Landau levels with both Rashba and Dresselhaus coupling

An electron in the continuum plane has H = ½π² + (σ_xπ_y − σ_yπ_x) + 0.3(σ_xπ_x − σ_yπ_y) + σ_z, with π = p + (−y, x) for a field B = 2, Pauli matrices σ and ħ = m = e = 1. With n the Landau index, the parity (−1)ⁿσ_z is conserved. Enclose E, the lowest Landau level of parity +1.

Bounds, including intermediate ones, are rounded outwards (lower ones down, upper ones up). Relative gaps come from the printed numbers.

The state (n, σ_z) has energy 2(n + ½) + σ_z. The Rashba term joins (n, ↑) to (n + 1, ↓), with the squared element 2·2·1²(n + 1) = 4(n + 1). The Dresselhaus term joins (n, ↓) to (n + 1, ↑), with 0.36(n + 1). The sector is a chain with energies aᵢ and bonds bᵢ from i to i + 1:
i | n, spin | aᵢ | bᵢ²
0 | 0, ↑ | 2 | 4
1 | 1, ↓ | 2 | 0.72
2 | 2, ↑ | 6 | 12
3 | 3, ↓ | 6 | 1.44
4 | 4, ↑ | 10 | 20
5 | 5, ↓ | 10 | 2.16
6 | 6, ↑ | 14 | 28
7 | 7, ↓ | 14 | 2.88

Completing the square on the lowering operator leaves 1 + 1 − 2 = 0 for ↑ and 1 − 1 − 0.18 = −0.18 for ↓, so H ≥ −0.18.

Cutting the chain gives upper bounds. For lower bounds, Cauchy–Schwarz trades each bond b of the tail for shifts −w and −b²/w of its two sites. If the tail then stays above ε, there are at most as many levels below ε as negative pivots dᵢ = aᵢ − ε − bᵢ²/dᵢ₊₁.

Keep 3 sites, with w alternating between 2.1 and 0.19 from b₂ on. Site 3 becomes 6 − 0.19 − 12/2.1 ≥ 0.095, and site 4 becomes 10 − 2.1 − 1.44/0.19 ≥ 0.321. Every two sites these rise by 0.19 and 0.21. At ε = −0.093:
  d₂ = 6.093 − 2.1 ≈ 3.993
  d₁ = 2.093 − 0.72/3.993 ≈ 1.9127
  d₀ = 2.093 − 4/1.9127 ≈ 0.0017
With no negative pivots, E ≥ −0.093. The plain cut at ε = −0.060 has
  d₂ = 6.06
  d₁ = 2.06 − 0.72/6.06 ≈ 1.94119
  d₀ = 2.06 − 4/1.94119 ≈ −0.00059
With one negative pivot, E ≤ −0.060.

Keep 6 sites, with w alternating between 0.19 and 2.1 from b₅ on. Site 6 becomes 14 − 2.1 − 2.16/0.19 ≥ 0.5315789, and site 7 becomes 14 − 0.19 − 28/2.1 ≥ 0.4766666. Every two sites these rise by 0.21 and 0.19. At ε = −0.0906139:
  d₅ = 10.0906139 − 0.19 ≈ 9.900614
  d₄ = 10.0906139 − 20/9.900614 ≈ 8.070537
  d₃ = 6.0906139 − 1.44/8.070537 ≈ 5.91218711
  d₂ = 6.0906139 − 12/5.91218711 ≈ 4.06090818
  d₁ = 2.0906139 − 0.72/4.06090818 ≈ 1.913313659
  d₀ = 2.0906139 − 4/1.913313659 ≈ 0.000000068
With no negative pivots, E ≥ −0.0906139. The plain cut at ε = −0.0906075 has
  d₅ = 10.0906075
  d₄ = 10.0906075 − 20/10.0906075 ≈ 8.1085663
  d₃ = 6.0906075 − 1.44/8.1085663 ≈ 5.91301754
  d₂ = 6.0906075 − 12/5.91301754 ≈ 4.06118683
  d₁ = 2.0906075 − 0.72/4.06118683 ≈ 1.913319424
  d₀ = 2.0906075 − 4/1.913319424 ≈ −0.000000033
With one negative pivot, E ≤ −0.0906075.

In exact arithmetic, with gaps relative to the cyclotron energy 2:
sites | first w | lower | upper | relative gap | seconds
1 | 2.1 | −0.2 | 2.1 | 1.2 | 0.03
2 | 0.19 | −0.098 | 0.001 | 0.050 | 0.03
3 | 2.1 | −0.093 | −0.060 | 0.017 | 0.04
4 | 0.19 | −0.0908 | −0.0893 | 7.5e-4 | 0.03
5 | 2.1 | −0.09063 | −0.09034 | 1.5e-4 | 0.03
6 | 0.19 | −0.0906139 | −0.0906075 | 3.2e-6 | 0.04
8 | 0.19 | −0.090613488 | −0.090613473 | 7.5e-9 | 0.03

The eigenstate's weights on sites 0 to 5 are about 0.46357, 0.50652, 0.02211, 0.00759, 1.7e-4 and 3.4e-5 (uncertified). They give ⟨σ_z⟩ ≈ −0.028.

The first three levels of each parity:
parity | level | lower | upper
+1 | 1 | −0.09062 | −0.09061
+1 | 2 | 2.35544 | 2.35545
+1 | 3 | 4.05244 | 4.05245
−1 | 1 | −0.16651 | −0.16650
−1 | 2 | 1.18690 | 1.18691
−1 | 3 | 3.83711 | 3.83712
The ground level has parity −1, and the first gap lies between 0.07588 and 0.07590, against 2 without spin–orbit coupling.